Freezing one spin at a time: a lower bound for a 12-site piece of the triangular lattice in the Hubbard model

The sites, with one orbital each, lie on a triangular grid:

               1
 2   3       4   5
   6   7   8       9
            10  11
                  12

The 15 nearest-neighbour bonds are 2–3, 4–5, 6–7–8, 10–11–12, 1–4, 1–5, 2–6, 3–6, 3–7, 4–8, 5–9, 8–10 and 9–11. The Hamiltonian is H = −t Σ hᵢⱼ + U Σ nᵢ↑nᵢ↓, where hᵢⱼ = Σσ (c†ᵢσ cⱼσ + h.c.) hops along a bond. Here t = 1 and U = 8, so energies are in units of t.

We bound E₀, the lowest energy of this finite lattice model with 10 electrons, from below using only 12×12 matrices.

Bounds are rounded outwards (lower ones down, upper ones up), unless marked “about”. Gaps and percentages come from the printed numbers.

The one-electron levels are −2.721, −2.386, −1.653, −1.209, −0.162, 0, 0.608, 1, 1.201, 1.308, 1.773 and 2.240, so 10 free electrons close a shell below a gap of 0.162. Minimizing the one-body part and the interaction separately gives about −16.26. From above, the best determinant found, with Sᶻ = 1, gives −6.157 and a Lanczos vector of spin 1 over 627,264 determinants gives E₀ ≤ −8.387, a correlation energy of 2.230.

Every multiplet has a state with five electrons of each spin. Write H = H↑ + H↓, where H↑ has the up spins' one-body terms and half of the interaction. The down electrons don't move in H↑ (a Falicov–Kimball model), so its minimum is found by freezing them on five sites, raising those by 4, and filling the lowest five levels. H↓ has the same minimum. There are 792 patterns, in 582 symmetry classes, and all were bounded in interval arithmetic in 0.03 s. These are the lowest eight and the highest two. A bond is cut if just one of its ends holds a frozen electron.

frozen on | equivalent patterns | bonds cut | moving electrons there | energy ≥
{1, 3, 9, 10, 12} | 2 | 10 | 0.32 | −4.8526
{1, 3, 6, 10, 12} | 1 | 9 | 0.35 | −4.8064
{1, 3, 6, 9, 12} | 1 | 9 | 0.36 | −4.7818
{1, 2, 3, 10, 12} | 2 | 8 | 0.30 | −4.7747
{1, 3, 4, 9, 12} | 2 | 9 | 0.33 | −4.7742
{1, 2, 3, 7, 10} | 2 | 8 | 0.36 | −4.7682
{1, 3, 5, 6, 12} | 1 | 8 | 0.35 | −4.7351
{1, 3, 6, 11, 12} | 1 | 8 | 0.34 | −4.7324
{8, 9, 10, 11, 12} | 1 | 3 | 0.20 | −3.2818
{7, 8, 9, 10, 11} | 1 | 5 | 0.31 | −3.1503

With {1, 3, 9, 10, 12} frozen, the filled levels are −2.177, −1.694, −0.683, −0.630 and 0.330, and the next is 1.179. Before rounding, the filled levels add up to the table's first energy, so E₀ ≥ 2×(−4.8526) = −9.7052. That closes 83% of the distance from −16.26 to the upper bound and leaves 59% of the correlation energy.

Nothing yet makes the frozen and the moving electrons share one density, as the two spins do at Sᶻ = 0 in any multiplet. Adding Σ wᵢ(nᵢ↑ − nᵢ↓) to H↑ and subtracting it from H↓ leaves H unchanged, and keeps the halves mirror images. A moving electron now pays wᵢ and a frozen one −wᵢ. The table gives mean densities per spin and site for the pattern above, each rounded on its own, and tuned values of w, with w₁ = 0.

equivalent sites | frozen | moving | trial state | w
1 | 1 | 0.06 | 0.39 | 0
2 | 0 | 0.75 | 0.42 | 0.02
3, 6 | 1/2 | 0.28 | 0.34 | −0.02
4 | 0 | 0.53 | 0.37 | 0.08
5 | 0 | 0.71 | 0.38 | 0.09
7 | 0 | 0.68 | 0.41 | 0.02
8 | 0 | 0.68 | 0.45 | 0.12
9 | 1 | 0.07 | 0.46 | 0.1
10 | 1 | 0.07 | 0.47 | 0.03
11 | 0 | 0.87 | 0.47 | 0.14
12 | 1 | 0.04 | 0.49 | −0.03

lowest patterns now | bonds cut | filled levels' sum ≥ | Σw over the pattern | energy ≥
{1, 3, 4, 8, 9} | 9 | −4.3314 | 0.28 | −4.6114
{3, 4, 5, 8, 9} | 8 | −4.2396 | 0.37 | −4.6096
{1, 2, 3, 7, 8} | 7 | −4.4668 | 0.14 | −4.6068
{3, 5, 9, 10, 12} | 9 | −4.4347 | 0.17 | −4.6047
{1, 3, 5, 9, 11} | 7 | −4.2941 | 0.31 | −4.6041
{1, 2, 7, 8, 11} | 11 | −4.3037 | 0.3 | −4.6037

So E₀ ≥ 2×(−4.6114) = −9.2228, and the gap shrinks by 37%, to 37% of the correlation energy. For other U and electron numbers N the same steps give:

U | N | a lowest pattern at w = 0 | bonds cut | E₀ ≥ | with tuned w | E₀ ≤ (determinant)
−4 | 10 | {2, 5, 7, 8, 11} | 12 | −29.012 | −28.795 | −26.389
0.5 | 10 | {2, 3, 6, 7, 10} | 3 | −15.492 | −15.299 | −15.171
2 | 10 | {1, 2, 3, 7, 10} | 8 | −13.540 | −13.176 | −12.321
4 | 10 | {1, 3, 6, 10, 12} | 9 | −11.683 | −11.246 | −9.234
16 | 10 | {1, 2, 3, 10, 12} | 8 | −8.181 | −7.728 | −4.565
8 | 4 | {11, 12} | 2 | −10.058 | −9.188 | −8.034
8 | 6 | {9, 11, 12} | 2 | −12.344 | −11.543 | −8.811
8 | 8 | {1, 2, 7, 12} | 8 | −12.380 | −11.235 | −8.008
8 | 12 | {1, 3, 5, 6, 8, 11} | 13 | −5.940 | −5.507 | −3.188
8 | 14 | {1, 3, 4, 5, 6, 7, 11} | 8 | 5.656 | 6.760 | 9.767
8 | 16 | {1, 4, 5, 7, 8, 9, 10, 11} | 3 | 20.928 | 21.513 | 24.021